Two qubits with YY coupling, and two modes with bond and anisotropic coupling

With Pauli matrices X, Y, Z and untruncated oscillators a and b, in units of a's quantum,
H = Y₁Y₂ + a†a + b†b + 0.3Y₁Y₂(a + a†) + [(0.6X₁ − 0.3iY₁)b† + h.c.].
Bound the ground energy E from below, by sums of squares and by constraints on the ground state's moments.

Bounds are rounded outwards (lower ones down, upper ones up). Gaps and percentages come from the printed numbers, unless stated otherwise.

H is real and commutes with Y₂ and Z₁X₂(−1)^(b†b). A Ritz state with up to 6 quanta gives E ≤ −1.29674345, which is S ≈ 0.297 below the uncoupled level at −1.000. Dropping the squares A†A with A = 0.3Y₁Y₂ + a and A†A with A = 0.6X₁ − 0.3iY₁ + b leaves −0.54 − 0.36Z₁ + Y₁Y₂, so E ≥ −1.6029, a gap of 1.0 S.

Any other squares A†A may be dropped too, if what remains acts on the qubits alone. Letting A combine a, a†, b, b† and qubit operators of the same symmetry gives −1.3272, closing 90% of that gap. Further terms in A, the best pair first, with the runners-up in brackets:
Z₁b and Z₁b†: −1.3091, 96% closed (in their place, the pair with iZ₁Y₂b would reach about −1.3178 and that with iZ₁Y₂a −1.3178).
iY₂a and iY₂a†: −1.3005, 99% closed (in their place, the pair with iZ₁Y₂a would reach about −1.3005 and that with iZ₁Y₂b −1.3019).
iY₁a and iY₁a†: −1.2987, 99% closed (in their place, the pair with iX₁Y₂b would reach about −1.2999 and that with Y₁Y₂b −1.3001).

Pruned and rounded, such a certificate is H = R + Σ Qᵢⱼvᵢ†vⱼ, with Q positive semidefinite and given by its lower triangle:
v = (X₁, iY₁, iY₂, iZ₁Y₂, b, b†, iY₂a, Z₁b, Z₁b†),
Q = [0.362; 0.248, 0.452; 0.25, 0.25, 0.208; 0.25, 0.25, 0.208, 0.208; 0.194, −0.044, 0.084, 0.084, 0.459; 0.106, 0.106, 0.084, 0.084, 0, 0.041; 0, 0.3, 0, 0, 0, 0, 1; −0.044, 0.194, 0.084, 0.084, −0.041, 0, 0, 0.459; 0.106, 0.106, 0.084, 0.084, 0, 0.041, 0, 0, 0.041].
Expanding reproduces H's terms with oscillators, here up to adjoints:
X₁b: 0.194 + 0.106 + 0.194 + 0.106 = 0.6
iY₁b: 0.044 + 0.106 + 0.044 + 0.106 = 0.3
Y₁Y₂a: 0.3
a†a: 1
b†b: 0.459 + 0.041 + 0.459 + 0.041 = 1
iY₂b: −0.084 + 0.084 − 0.084 + 0.084 = 0
iZ₁Y₂b: −0.084 + 0.084 − 0.084 + 0.084 = 0
Z₁b†b: −2·0.041 + 2·0.041 = 0
What remains is R = −1.312 − 0.002Z₁, whose lowest eigenvalue gives E ≥ −1.314. This short version closes 94% of the first gap.

Allowing every A that is linear in the oscillators is the same as minimizing ⟨H⟩ over moments of degree 2 with all ⟨A†A⟩ ≥ 0, and gives −1.29711. An eigenstate also has ⟨[H, O]⟩ = 0, which that optimum violates. Of the most violated cases, these four gain most, with shares from unrounded bounds:
[H, iY₁b] = −0.3 − 0.6Z₁ − iY₁b − 1.2(Z₁b² + Z₁b†b) has the mean −0.0044. Imposed alone, it closes 2.0% of what is left.
[H, X₁b] = −0.6 − 0.3Z₁ − X₁b − 2iZ₁Y₂b + 0.6(Z₁b² − Z₁b†b) − 0.6i(Z₁Y₂ab + Z₁Y₂a†b) has the mean 0.0047. Imposed alone, it closes 1.4% of what is left.
[H, Y₁Y₂a] = −0.3 − Y₁Y₂a + 1.2i(Z₁Y₂ab + Z₁Y₂b†a) has the mean 9.9e-4. Imposed alone, it closes under 1% of what is left.
[H, iZ₁Y₂b] = 0.3iX₁Y₂ + 0.6Y₁Y₂ − 2X₁b − iZ₁Y₂b − 0.6(X₁ab + X₁a†b) − 0.6i(X₁Y₂b² − X₁Y₂b†b) + 1.2(Y₁Y₂b² + Y₁Y₂b†b) has the mean −0.0016. Imposed alone, it closes under 1% of what is left.
A ground state has ⟨O†[H, O]⟩ ≥ 0 as well, since O cannot lower its energy. The cases that limit the fourth moments are
O = a²: ⟨0.6Y₁Y₂a†²a + 2a†²a²⟩ ≤ 0.
O = ab: ⟨0.6X₁a†b†a − 0.3iY₁a†b†a + 0.3Y₁Y₂a†b†b + 2a†b†ab⟩ ≤ 0.
O = b²: ⟨1.2X₁b†²b − 0.6iY₁b†²b + 2b†²b²⟩ ≤ 0.

In the table O runs over the products whose commutator fits the degree, and ⟨Oᵢ†[H, Oⱼ]⟩ is a positive matrix.
constraints | moments | lower bound | gap/S | time
degree 2: squares | 32 | −1.29711 | 0.0012 | 9 ms
and [H, O] | 32 | −1.29696 | 7.3e-4 | 10 ms
and O†[H, O] | 32 | −1.29696 | 7.3e-4 | 20 ms
degree 4: squares alone | 145 | −1.29711 | 0.0012 | 60 ms
and O†[H, O] for O = a², ab, b² | 145 | −1.2967480 | 1.5e-5 | 60 ms
and [H, O] | 145 | −1.2967465 | 1.0e-5 | 70 ms
and O†[H, O] | 145 | −1.29674347 | 6.7e-8 | 0.2 s
Squares of degree 4 alone gain nothing, as their quartic terms cannot cancel. The solver's residuals are bounded with the ground state's ‖aᵏψ‖ ≤ 0.3ᵏ and ‖bᵏψ‖ ≤ 0.9ᵏ, which follow from taking those powers for O. Maximizing ⟨H⟩ under the last row's constraints gives E ≤ −1.2967434 with no trial state.

With ⟨H⟩ held below the Ritz bound, the sixth row encloses these moments of the equal mixture of ground states:
moment | first row's optimum (uncertified) | proved
⟨Y₁Y₂⟩ | −0.918 | [−0.9191, −0.9190]
⟨X₁b⟩ | −0.213 | [−0.2105, −0.2104]
⟨iY₁b⟩ | −0.287 | [−0.2873, −0.2872]
⟨Y₁Y₂a⟩ | −0.266 | [−0.2657, −0.2656]
⟨a²⟩ | 0.080 | [0.0796, 0.0797]
⟨a†a⟩ | 0.077 | [0.0771, 0.0772]
⟨b†b⟩ | 0.131 | [0.1295, 0.1296]